The vertical singlet–triplet gap of cis-diphosphene, by partitioning

cis-Diphosphene, HPPH, is a chain H–P–P–H with dihedral angle τ (0° is cis), with its middle bond along z, lying in the yz plane when planar. It has P–H = 1.43 Å, P–P = 2.05 Å, ∠HPP = 100° and τ = 0°. Ĥ is the Coulomb Hamiltonian of 10 electrons (22 more are frozen) in 9 orbitals: 5b₂² 6a₁² 6b₂² 7a₁² 2b₁² of Hartree–Fock (RHF) in cc-pVDZ, and the 4 virtual combinations closest to the STO-3G space. Its rounded integrals define a finite-basis problem, not the continuum one. Energies are in mEh, with totals counted from E(RHF) = −682.607 Eh. The Fock levels are 5b₂ −715 (70% on P), 6a₁ −546 (60% on P), 6b₂ −400 (72% on P), 7a₁ −394 (100% on P), 2b₁ −350 (100% on P), 2a₂ 104 (100% on P), 8a₁ 365 (52% on P), 7b₂ 373 (99% on P) and 8b₂ 484 (59% on P). Percentages are uncertified weights of orbitals on sets of like atoms and, below, of vectors in excitations i → a of the RHF determinant (only the largest are listed). The active orbitals are then relaxed to minimize the mean energy of the two states below (CASSCF), and keep their names.

Bound G = E(triplet) − E(singlet) between the lowest states of each spin in these orbitals (labels in C₂v), from growing sets of perturbatively selected configurations. Bounds are rounded outwards. Widths are taken from the printed bounds; other table entries, intermediate steps and diagnostics use unrounded values.

As an exception, the bounds on G come from the printed bounds on the two energies. The Ritz bound U is rounded up.

Each set starts from the heaviest configuration in its spin's lowest state, as found by an untimed diagonalization. The kept configurations give a Ritz bound U, with residual r. Replacing Ĥ's block among the others by anything smaller gives a lower bound, as a small Schur complement. Two choices are a flat floor q, and a scaled diagonal U + κ(D − U), with D each configuration's mean energy. The best q and κ are found from that whole block, and proved by Cholesky factorizations. For small r, the scaled bound is usually about U − e₂/κ, where e₂ = Σr²/(D − U) is the second-order correction.

The singlet (1402 ¹A₁ states) starts from RHF's occupations. Its largest second-order terms are 30.2 (2b₁² → 2a₂²), 18.4 (7a₁ 2b₁ → 2a₂ 7b₂) and 7.40 (6a₁ 6b₂ → 8a₁ 8b₂). With a residual norm of 272.78 and q = 218, the flat bound is 110.52 − √(107.48² + 272.78²) ≈ −182.7.
kept | ms | U | ‖r‖ | q | flat bound | e₂ | κ | scaled bound | state that limits κ
1 | 1000 | 3.1 | 273 | 218 | −182.7 | 102 | 0.48 | −138.8 | 50% 2b₁² → 2a₂²
6 | 1300 | −34.5 | 218 | 219 | −160.6 | 41.1 | 0.51 | −106.3 | 21% 6b₂ 2b₁ → 2a₂ 8a₁
25 | 1200 | −61.9 | 150 | 313 | −123.4 | 16.8 | 0.54 | −93.8 | 28% 7a₁ → 8a₁
91 | 1200 | −76.1 | 74.3 | 373 | −92.2 | 3.21 | 0.61 | −82.1 | 19% 6b₂² 2b₁ → 2a₂ 8a₁ 8b₂
258 | 1500 | −78.6 | 39.5 | 392 | −82.5 | 0.767 | 0.64 | −80.0 | 26% 6b₂² 2b₁ → 2a₂ 8a₁ 8b₂
635 | 3000 | −79.38 | 13.9 | 411 | −79.83 | 0.0821 | 0.75 | −79.50 | 21% 6a₁ 6b₂² 7a₁ → 2a₂² 8a₁²
With 258 kept, the scaled bound is 0.53 under the uncertified −79.466, and the flat one 3.0. Plain U − e₂ is no bound: with 6 kept it gives −75.6, above that −79.466.

The triplet (1910 ³B₂ states) starts from 2b₁ → 2a₂. Its largest second-order terms are 7.73 (6a₁ 6b₂ 2b₁ → 2a₂ 8a₁ 8b₂), 4.80 (7a₁² 2b₁ → 2a₂ 7b₂²) and 4.27 (6a₁² 2b₁ → 2a₂ 8a₁²). With a residual norm of 219.70 and q = 202, the flat bound is 126.34 − √(75.66² + 219.70²) ≈ −106.1.
kept | ms | U | ‖r‖ | q | flat bound | e₂ | κ | scaled bound | state that limits κ
1 | 3500 | 50.7 | 220 | 202 | −106.1 | 44.5 | 0.39 | −41.9 | 51% 6b₂ → 8a₁
10 | 2700 | 43.8 | 208 | 202 | −110.6 | 40.2 | 0.40 | −42.8 | 50% 6b₂ → 8a₁
32 | 3000 | 22.7 | 150 | 202 | −65.5 | 17.6 | 0.44 | −15.3 | 52% 6b₂ → 8a₁
121 | 2800 | 6.2 | 61.3 | 206 | −24.0 | 2.32 | 0.50 | 1.2 | 55% 6b₂ → 8a₁
335 | 2700 | 4.22 | 32.5 | 489 | 1.77 | 0.537 | 0.59 | 3.25 | 16% 6b₂ 7a₁ → 8a₁²
860 | 4700 | 3.692 | 9.94 | 583 | 3.502 | 0.0504 | 0.66 | 3.610 | 23% 6b₂ 7a₁ → 8a₁²
With 335 kept, the scaled bound is 0.39 under the uncertified 3.638, and the flat one 1.9. Plain U − e₂ is no bound: with 1 kept it gives 6.2, above that 3.638. Ignoring the signs outside the kept 335, as Gershgorin's discs do, would cut κ from 0.59 to −0.40.

Factorizations show that no other symmetry of either spin in this space falls below its bound. Row by row, with the better lower bound, G lies in [−45.0, 189.5], [−8.3, 150.1], [46.6, 116.5], [77.3, 88.3], [81.85, 84.22] and [82.990, 83.192]. The last is [2.2582, 2.2638] eV, with a width of 0.24% of the uncertified |G| = 83.10 mEh. In this space the singlet is lower, as row 3 is the first to show.

Varying P–P, with new orbitals and about 45% kept:
P–P | singlet | energy | triplet | energy | G
1.80 Å | ¹A₁, 92% RHF's occupations | [−32.26, −32.14] | ³B₂, 95% 2b₁ → 2a₂ | [99.780, 99.851] | [131.920, 132.111]
2.05 Å | ¹A₁, 89% RHF's occupations | [−79.50, −79.38] | ³B₂, 95% 2b₁ → 2a₂ | [3.610, 3.692] | [82.990, 83.192]
2.40 Å | ¹A₁, 82% RHF's occupations | [−60.53, −60.40] | ³B₂, 93% 2b₁ → 2a₂ | [−20.437, −20.339] | [39.963, 40.191]
2.80 Å | ¹A₁, 67% RHF's occupations | [−21.83, −21.71] | ³B₂, 86% 2b₁ → 2a₂ | [−6.01, −5.90] | [15.70, 15.93]
3.30 Å | ¹A₁, 43% RHF's occupations | [4.910, 4.979] | ³B₂, 62% 2b₁ → 2a₂ | [10.59, 10.70] | [5.611, 5.790]

So G falls at each step from 1.80 Å to 3.30 Å.